Error bounds on the electric field gradient at S in thiocyanate

Thiocyanate, NCS⁻, is linear, in the order N–C–S along z. It has N–C = 1.18 Å and C–S = 1.66 Å. Ĥ is the Coulomb Hamiltonian of 16 electrons (14 more are frozen) in 11 orbitals: 6σ² 7σ² 8σ² 9σ² 2π⁴ 3π⁴ of Hartree–Fock (RHF) in aug-cc-pVDZ, and the lowest 3 of the 4 virtual combinations closest to the STO-3G space. Its rounded integrals define a finite-basis problem, not the continuum one. Energies are in mEh, with totals counted from E(RHF) = −489.914 Eh. The Fock levels are 6σ −1006 (55% on N), 7σ −779 (62% on S), 8σ −412 (45% on S), 9σ −335 (56% on N), 2π −302 (46% on C), 3π −141 (76% on S), 4π 524 (54% on C) and 10σ 611 (55% on S). Percentages are uncertified weights of orbitals on atoms and, below, of vectors in excitations i → a of the RHF determinant (only the largest are listed).

ψ is the lowest of 2377 ¹A₁ states (in C₂v), and A is the electric field gradient at S, Σq(3z² − r²)/r⁵ over all other charges q, about that nucleus (in a.u.). Operators are projected on these states. Enclose ⟨A⟩ in ψ from the means E, a and standard deviations σ, Δ of Ĥ, A in trial states φ: the normalized Møller–Plesset wavefunctions through a given order. A sharp floor under the second level may be used. Bounds are rounded outwards. Widths are taken from the printed bounds; other table entries, intermediate steps and diagnostics use unrounded values.

As an exception, ratios quoted in the text come from the printed numbers. Bounds on sin θ are rounded up, and the worst-case cos θ down.

The one-electron matrix of A has the rounded eigenvalues −5.97, −0.11, −0.04 (×2), −0.02, −0.01 (×3), 0.03, 1.84 (×2), and the nuclei and frozen electrons add 0.52. Filling the unrounded ones from either end with 8 pairs gives A₋ = −12 ≤ A ≤ A₊ = 7.8. Shell by shell, RHF gives 0.516 (nuclei and frozen electrons) − 2×0.043 (6σ) − 2×0.260 (7σ) − 2×0.886 (8σ) − 2×0.907 (9σ) + 4×0.259 (2π) + 4×1.284 (3π) ≈ 2.50. The determinant's Δ² = 2×1.88² (9σ → 10σ) + 2×1.87² (8σ → 10σ) + 2×0.851² (7σ → 10σ) + 4×0.590² (3π → 4π) + 4×0.291² (2π → 4π) + … ≈ 4.17², and its σ² = 393² is 37% 2π² → 4π², 12% 2π 3π → 4π² and 9.4% 3π² → 4π². The second ¹A₁ level (83% 3π → 4π), rounded down, is β = 241. A verified Cholesky factorization of Ĥ − β plus a rank-one term proves that only ψ lies below it (this step needs the whole matrix, and is not timed below).

Write ψ = φ cos θ + χ sin θ, with χ ⊥ φ. Any admixture of levels above β adds to the spread of φ's energy, so (Temple, Eckart) tan θ ≤ σ/(β − E), which for order 1 is 146.1/(241 + 93.9): at worst, sin θ = 0.3999 and cos θ = 0.9165. If B ⪰ 0 has mean b in φ, Cauchy–Schwarz gives ⟨B⟩ ≥ ⟨ψ|B|φ⟩²/b ≥ (b cos θ − Δ sin θ)²/b for a positive bracket (Weinhold). Here a = 2.46 and Δ = 4.146. For B = A + 12 the bracket is 14.46×0.9165 − 4.146×0.3999 = 11.59, so ⟨A⟩ ≥ −12 + 11.59²/14.46 ≈ −2.8. For B = 7.8 − A the bracket is 5.34×0.9165 − 4.146×0.3999 = 3.24, so ⟨A⟩ ≤ 7.8 − 3.24²/5.34 ≈ 5.9.

The same steps for each trial state, with the milliseconds taken to find it, give:
φ | dimension | ms | E | σ | a | Δ | sin θ ≤ | lower | upper
RHF | 1 | <0.1 | 0.0 | 393 | 2.50 | 4.17 | 0.853 | −10.9 | A₊
order 1 | 97 | 8 | −93.9 | 146 | 2.46 | 4.15 | 0.400 | −2.8 | 5.9
order 2 | 1281 | 13 | −103.3 | 62.6 | 2.37 | 4.16 | 0.179 | 0.4 | 4.0
order 3 | 2377 | 19 | −104.8 | 34.7 | 2.31 | 4.17 | 0.0999 | 1.3 | 3.2
order 4 | 2377 | 26 | −105.1 | 23.9 | 2.28 | 4.17 | 0.0690 | 1.6 | 2.9
order 6 | 2377 | 42 | −105.2 | 15.0 | 2.26 | 4.18 | 0.0434 | 1.86 | 2.63
order 8 | 2377 | 60 | −105.3 | 10.4 | 2.25 | 4.18 | 0.0300 | 1.99 | 2.51

Every interval contains the RHF value, 2.497, so the direction of the correlation shift is not decided. ⟨A⟩ is positive, as order 2 is the first to prove. The width at order 8 is 2.1 times 0.244, the distance from RHF's 2.497 to the uncertified true 2.253.

Diagonalization (uncertified) gives E₀ = −105.28 and ⟨A⟩ = 2.253, and locates the slack. For some of the trial states, the table compares the bound on sin θ that an exact E₀ would allow with the true value, and then shows what the error χ is made of and how much it changes ⟨A⟩:
φ | E − E₀ | Eckart's √((E − E₀)/(β − E₀)) | true sin θ | χ | unsigned cosine of χ and (A − a)φ | linear term, sin 2θ ⟨χ, Aφ⟩ | ⟨A⟩ − a
order 1 | 11 | 0.19 | 0.094 | 44% doubles | 0.24 | −0.19 | −0.21
order 2 | 2.0 | 0.077 | 0.042 | 56% doubles | 0.32 | −0.11 | −0.11
order 3 | 0.50 | 0.039 | 0.020 | 46% doubles | 0.34 | −0.057 | −0.057
order 4 | 0.17 | 0.023 | 0.010 | 57% doubles | 0.28 | −0.024 | −0.024
order 6 | 0.046 | 0.012 | 0.0036 | 34% doubles | 0.11 | −0.0034 | −0.0035

At order 2, the bound on sin θ is 4.3 times the truth: it allows for an error only 346 above E₀, while the root-mean-square excitation is 1510.

With order 8's sin θ ≤ 0.0300, other observables are bounded too:
observable | range | RHF | a | Δ | lower | upper
dipole moment μ_z, Σqz over all charges q, about the centre of nuclear charge (in D) | [−38.4, 52.1] | 1.5 | 1.35 | 7.17 | 0.88 | 1.83
quadrupole moment Θ_zz, ½Σq(3z² − r²) over all charges q, about the centre of nuclear charge (in ea₀²) | [−35.8, 41.3] | −8.9 | −8.5 | 8.63 | −9.1 | −7.9

Varying N–C, with new orbitals, order 8 gives:
N–C | β − E | σ | sin θ ≤ | range | a | Δ | lower | upper
1.00 Å | 459 | 3.33 | 0.00725 | [−12.4, 7.6] | 2.33 | 4.17 | 2.26 | 2.40
1.18 Å | 346 | 10.4 | 0.0300 | [−12, 7.8] | 2.25 | 4.18 | 1.99 | 2.51
1.40 Å | 247 | 36.7 | 0.147 | [−10.8, 8] | 2.1 | 4.02 | 0.6 | 3.4
1.60 Å | 146 | 363 | 0.928 | [−9.1, 8.2] | 2.0 | 3.63 | A₋ | A₊
1.90 Å | −1625 | 1870 | no bound | – | – | – | – | –